Ground-state energy of soft matter in 7 dimensions with the flat-topped repulsion exp(−(r/1.08)⁶)

Identical classical particles lie in 7 dimensions at mean density 1, with the pair energy v(r) = exp(−(r/1.08)⁶). They may coincide. Bound e₀, the infimum of the energy per particle e over all periodic configurations, with any cell and any number of particles in it.

Bounds are rounded outwards (lower ones down, upper ones up). Unless stated otherwise, gaps come from the printed bounds, and shares of the gap are rounded so that they add up.

Poisson summation gives, for any smooth and rapidly falling radial h,
e = [ĥ(0) − h(0)]/2 + ½ Σ n (v − h)(r) + ½ Σ m ĥ(k),
where n is the mean number of partners at distance r, m ≥ 0 is the Bragg intensity at |k| > 0 (1 for each reciprocal vector of a lattice), and transforms use exp(−2πik·x). The first term is Cohn and Kumar's bound if h ≤ v and ĥ ≥ 0. Numerically v̂(0) = 8.764, and v̂ dips to −0.094 at k = 1.16, so h = v isn't allowed. The E₇* crystal has its first Bragg shell at 1.346, and putting that at the dip would take (1.346/1.16)⁷ = 2.8 particles per site.

The best trial crystal from a wider scan, and four of its rivals, with each pair on a site costing v(0) = 1. Both v and e use the unrounded r, and e covers all shells, with the tail bounded.
crystal | per site | first three r (n) on other sites | v(r) | e, at most
E₇ | 2 | 1.486 (252), 2.102 (1512), 2.574 (4144) | 0.00113, <10⁻¹², <10⁻¹² | 0.6425
D₇⁺ | 2 | 1.461 (128), 1.561 (168), 2.138 (896) | 0.00220, 0.000108, <10⁻¹² | 0.651
E₇* | 2 | 1.421 (112), 1.641 (252), 2.17 (1152) | 0.00560, 4.59×10⁻⁶, <10⁻¹² | 0.815
E₇ | 3 | 1.575 (378), 2.227 (2268), 2.727 (6216) | 6.74×10⁻⁵, <10⁻¹², <10⁻¹² | 1.013
D₇⁺ | 3 | 1.548 (192), 1.655 (252), 2.266 (1344) | 0.000173, 2.43×10⁻⁶, <10⁻¹² | 1.017

A certificate of degree 3. With x = 0.8πr² and y = πk²/0.8, the transform takes x, x², x³ times e⁻ˣ to 3.5 − y, 15.75 − 9y + y², 86.625 − 74.25y + 16.5y² − y³ times 0.8^(−7/2) e⁻ʸ. So
h = (0.989 + 0.136x + 0.031x² − 0.0142x³) e⁻ˣ has
ĥ = 0.8^(−7/2) (0.723175 + 0.63935y − 0.2033y² + 0.0142y³) e⁻ʸ.
Interval arithmetic proves h ≤ v and ĥ ≥ 0. It's nearly tight at r = 0 (v = 1.000, h = 0.9890), r = 1.48 (v = 0.001330, h = 0.001253) and k = 1.41 (ĥ = 7.1×10⁻⁵). With ĥ(0) = 1.5792 it gives e₀ ≥ 0.29.

Higher degrees, verified in the same way, with the best of five widths. Gaps are relative to the upper bound. The shells (uncertified) are the first with a weight over 0.001 in the relaxed optimum, the cheapest n, m ≥ 0 that obey Poisson's formula to that degree. No configuration need have them.
degree | x/πr² | r (n) | k (m) | lower bound | gap | seconds (for that width)
3 | 0.8 | 0 (0.27), 1.482 (295) | 1.406 (283) | 0.317 | 51% | 0.03
7 | 0.8 | 0 (0.63), 1.476 (255), 2.198 (2730) | 1.284 (157), 1.922 (1834) | 0.505 | 21% | 0.04
15 | 0.8 | 0 (0.71), 1.475 (248), 2.134 (1839) | 1.266 (146), 1.832 (1080) | 0.541 | 16% | 0.09
27 | 0.8 | 0 (0.71), 1.475 (248), 2.128 (1770) | 1.265 (145), 1.825 (1032) | 0.5443 | 15% | 0.2
41 | 1.2 | 0 (0.71), 1.475 (248), 2.128 (1766) | 1.265 (145), 1.825 (1031) | 0.5443 | 15% | 0.2
So 0.5443 ≤ e₀ ≤ 0.6425.

The gap, from unrounded values, shell by shell in the best trial state:
shell | n or m | share of gap
r = 0 | 1 | under 0.1%
r = 1.486 | 252 | 3.5%
r = 2.102 | 1512 | 0.9%
k = 1.166 | 56 | 64.3%
k = 1.346 | 126 | 25.7%
k = 1.78 | 576 | 1.8%
Farther shells supply 3.8%.

The last h also proves e₀ ≥ 1.0443ρ − 0.5 at every density ρ. If no two particles are closer than r₀, h ≤ v is only needed beyond it, and degree 41 gives e ≥ 0.5776 for r₀ = 0.2, e ≥ 0.6215 for r₀ = 0.3 and e ≥ 0.773 for r₀ = 0.5. So no configuration that keeps all particles 0.5 apart can reach e₀.